Entropy of a four-state model with exclusions up to second neighbours on the square lattice

Each site of the infinite square lattice is in one of the states a, b, c, d. Horizontal, vertical and diagonal neighbours may not form the pairs ad, bc, bd, cc or dd, in either order. All allowed configurations have weight 1. Bound κ = lim Z^(1/N), where Z sums these weights on a rectangle of N sites with free boundaries. The entropy per site is ln κ.

Bounds are rounded outwards (lower ones down, upper ones up), and the gaps between them come from the printed numbers.

Let λₙ and μₙ be the growth factors of Z per row on an open strip and on a cylinder, with rows of n sites. Building Z column by column instead uses a matrix S that is symmetric, because the weights are mirror symmetric. Rayleigh's principle for S, with half of a strip as trial vector, gives κ^(n−m) ≥ λₙ/λₘ for odd m < n, and tr Sⁿ gives κⁿ ≤ μₙ for even n (Calkin–Wilf).

Each growth factor is the top eigenvalue of a transfer matrix T. Rows equivalent under spatial symmetry form one class, as do those joined by a slash, which continue alike. Entry (i, j) sums the weights of all rows of class j that can follow one of class i. Rows that are forbidden, or that nothing can follow, are left out.

Strip of 1, on a, b, c, d: T = [1 1 1 0; 1 1 0 0; 1 0 0 1; 0 0 1 0] has the characteristic factor x² − x − 3, so λ₁ = (1 + √13)/2 ≈ 2.3028.
Strip of 2, on aa, ab/bb, ac: T = [1 3 2; 1 3 0; 1 0 0] has the characteristic factor x³ − 4x² − 2x + 6, so λ₂ ≈ 4.1326. Closing it changes nothing, so μ₂ = λ₂.
Strip of 3, on aaa, aab, aac, aba/abb/bab/bbb, aca/cac, bac: T = [1 2 2 5 2 2; 1 2 1 5 0 1; 1 1 1 0 0 0; 1 2 0 5 0 0; 1 0 0 0 0 0; 1 1 0 0 0 0] maps (57, 52, 15, 49, 7, 13) to (476, 434, 124, 406, 57, 109), so 57/7 ≤ λ₃ ≤ 109/13. Numerically, λ₃ ≈ 8.3114.
Cylinder of 3, on aaa, aab/abb/bbb, aac: T = [1 7 3; 1 7 0; 1 0 0] has the characteristic factor x³ − 8x² − 3x + 21, so μ₃ ≈ 8.0486.
Strip of 4, on aaaa, aaab, aaac, aaba/aabb, aaca, abab/abba/abbb/baab/babb/bbbb, abac/baac/bbac, acab, acac/caac: T = [1 2 2 4 2 9 6 2 3; 1 2 1 4 1 9 3 1 0; 1 1 1 2 1 0 0 0 0; 1 2 1 4 0 9 3 0 0; 1 1 1 0 0 0 0 0 0; 1 2 0 4 0 9 0 0 0; 1 1 0 2 0 0 0 0 0; 1 1 0 0 0 0 0 0 0; 1 0 0 0 0 0 0 0 0] maps (200, 184, 49, 181, 26, 170, 45, 23, 12) to (3324, 3055, 821, 3006, 433, 2822, 746, 384, 200), so 746/45 ≤ λ₄ ≤ 821/49. Numerically, λ₄ ≈ 16.605.
Cylinder of 4, on aaaa, aaab, aaac, aabb/abab/abbb/bbbb, abac, acac: T = [1 4 4 11 4 2; 1 4 1 11 1 0; 1 1 1 0 0 0; 1 4 0 11 0 0; 1 1 0 0 0 0; 1 0 0 0 0 0] maps (258, 244, 33, 240, 31, 16) to (4162, 3938, 535, 3874, 502, 258), so 258/16 ≤ μ₄ ≤ 535/33. Numerically, μ₄ ≈ 16.141.

Each eigenvalue lies between a Rayleigh quotient and the largest ratio (Tv)ᵢ/vᵢ of a positive vector (Collatz–Wielandt), and what follows uses those enclosures unrounded, or the exact values. The table takes the best m, and gives the least gap so far in ln κ over the entropy, Δ ≈ 0.695 per site.
n | m | κ ≥ | κ ≤ | gap/Δ | time
2 | 1 | 1.7946 | 2.0329 | 18% | <0.01 s
3 | 1 | 1.8998 | – | 9.7% | <0.01 s
4 | 3 | 1.9978 | 2.0044 | 0.47% | <0.01 s
5 | 3 | 2.0010 | – | 0.24% | <0.01 s
6 | 5 | 2.00390 | 2.00411 | 0.015% | 0.02 s
7 | 5 | 2.004007 | – | 0.0074% | 0.02 s
8 | 7 | 2.0040956 | 2.0041017 | 0.00044% | 1 s
9 | 7 | 2.0040986 | – | 0.00022% | 0.7 s

Parity matters here: λ₃/λ₂ = 2.0112 exceeds κ and μ₃^(1/3) = 2.004039 is below κ.

Altogether 2.0040986 ≤ κ ≤ 2.0041017, so 0.6951943 ≤ ln κ ≤ 0.6951960. With activities exp(∓0.005) for state a, μ₈ gives κ ≤ 1.9990311 and κ ≤ 2.0091988. By convexity, with κ ≥ 2.0040986, its share ρ of the sites obeys 0.5063 ≤ ρ ≤ 0.5084.